The spin of three strongly repelling electrons on an eight-dot piece of the triangular lattice

The dots, with one orbital each, lie on a triangular grid:

   1   2
 3       4   5
   6   7
     8

The nine nearest-neighbour bonds are 1–2, 4–5, 6–7–8, 1–3, 2–4, 3–6, 4–7 and 6–8. The Hamiltonian is H = −t Σ hᵢⱼ + U Σ nᵢ↑nᵢ↓, where hᵢⱼ = Σσ (c†ᵢσ cⱼσ + h.c.) hops along a bond. Here t = 1, so energies are in units of t.

This finite Hubbard model holds three electrons, and E(S) is its lowest energy with total spin S. Which spin does the ground state have at large U, and from which U on can that be proved?

Each U that suffices for the proof is rounded up, as are bounds marked ≤, and any U up to which a trial state wins is rounded down. Ratios and percentages come from the printed numbers.

The one-electron levels are −2.45967, −1.49343, −1.23694, −0.10268, 0.67124, 1, 1.51834 and 2.10314. The fully polarized state fills the lowest three, for an energy of −5.1900 at any U. Let T be the hopping, P project on states with no doubly occupied dot, and Q = 1 − P. At U = ∞ only PTP is left.

S | multiplets in P | in Q | lowest of T | lowest of PTP
1/2 | 112 | 56 | −6.4128 | −5.1318
3/2 | 56 | 0 | −5.1900 | −5.1900

The quartet wins at U = ∞, and since that state feels no repulsion, its energy E* ≈ −5.1900 is an upper bound at every U. For another spin, let γ be the height of PTP above E*, and κ the depth of T below E*, so that Q(H − E*)Q ≥ U − κ. With B = QTP, the Schur complement shows that this spin lies above E* once U > κ + ‖B(PTP − E*)⁻¹B†‖, and more crudely once U > κ + ‖B‖²/γ. For S = 1/2 the crude value is about 1.2228 + 10.91/0.0582. Keeping all of QHQ gives the exact U at which the spin passes E*. Each value is rounded up and verified (0.04 s in all), and covers every larger U.

S | κ | γ | ‖B‖² | U that suffices: crude | with the resolvent | with all of QHQ
1/2 | 1.2228 | 0.0582 | 10.91 | 189 | 52.1 | 47.6

So the ground state is a quartet for every U ≥ 47.6. The crude test asks for 4.0 times that, and the resolvent for 1.09 times. Trial states show where full polarization fails. Moving the top electron to the lowest orbital with its spin reversed gains 1.2227, and costs U times the double occupancy Σ⟨nᵢ↑⟩⟨nᵢ↓⟩ = 0.184×0.044 + 0.350×0.054 + 0.081×0.081 + 0.324×0.132 + 0.108×0.022 + 0.364×0.239 + 0.295×0.262 + 0.294×0.166 ≈ 0.292. A Gutzwiller factor g on the doubly occupied amplitudes trades one for the other.

g | ⟨T⟩ − E* ≤ | double occupancy ≤ | beats E* for U <
1 | −1.2227 | 0.29190 | 4.18
0.7 | −1.0870 | 0.16805 | 6.46
0.5 | −0.8120 | 0.09343 | 8.69
0.3 | −0.3665 | 0.03578 | 10.24
0.2 | −0.0817 | 0.01623 | 5.03
0.1 | 0.2391 | 0.00411 | never

The best state with one reversed spin beats E* up to U = 47.5. The threshold for full polarization therefore lies between 47.5 and 47.6. The table's best Gutzwiller state gets to 22% of the latter. Uncertified values of E(S) − E*, for the spins that depend on U, are:

U | S = 1/2
1 | −0.968
2 | −0.776
5 | −0.439
10 | −0.218
20 | −0.082
50 | 0.003
100 | 0.031

Other electron numbers N < 8 go the same way. Near ties at U = ∞ are left undecided.

N | E* | other S | κ | γ | ‖B‖² | U with the resolvent | with all of QHQ
2 | −4.2579 (S = 0) | 1 | −0.3048 | 0.3048 | 0.00 | 0 | 0
4 | −5.5054 (S = 1) | 0 | 2.4008 | 0.1151 | 17.81 | 65.4 | 60.2
4 | the same | 2 | −0.2127 | 0.2127 | 0.00 | 0 | 0
5 | −5.2772 (S = 1/2) | 3/2 | 2.4752 | 0.0183 | 11.25 | 472 | 467
5 | the same | 5/2 | −0.6557 | 0.6557 | 0.00 | 0 | 0
6 | −4.185 (S = 0 or 1, within 0.01) | – | – | – | – | – | –
7 | −2.444 (S = 1/2, 3/2 or 5/2, within 0.01) | – | – | – | – | – | –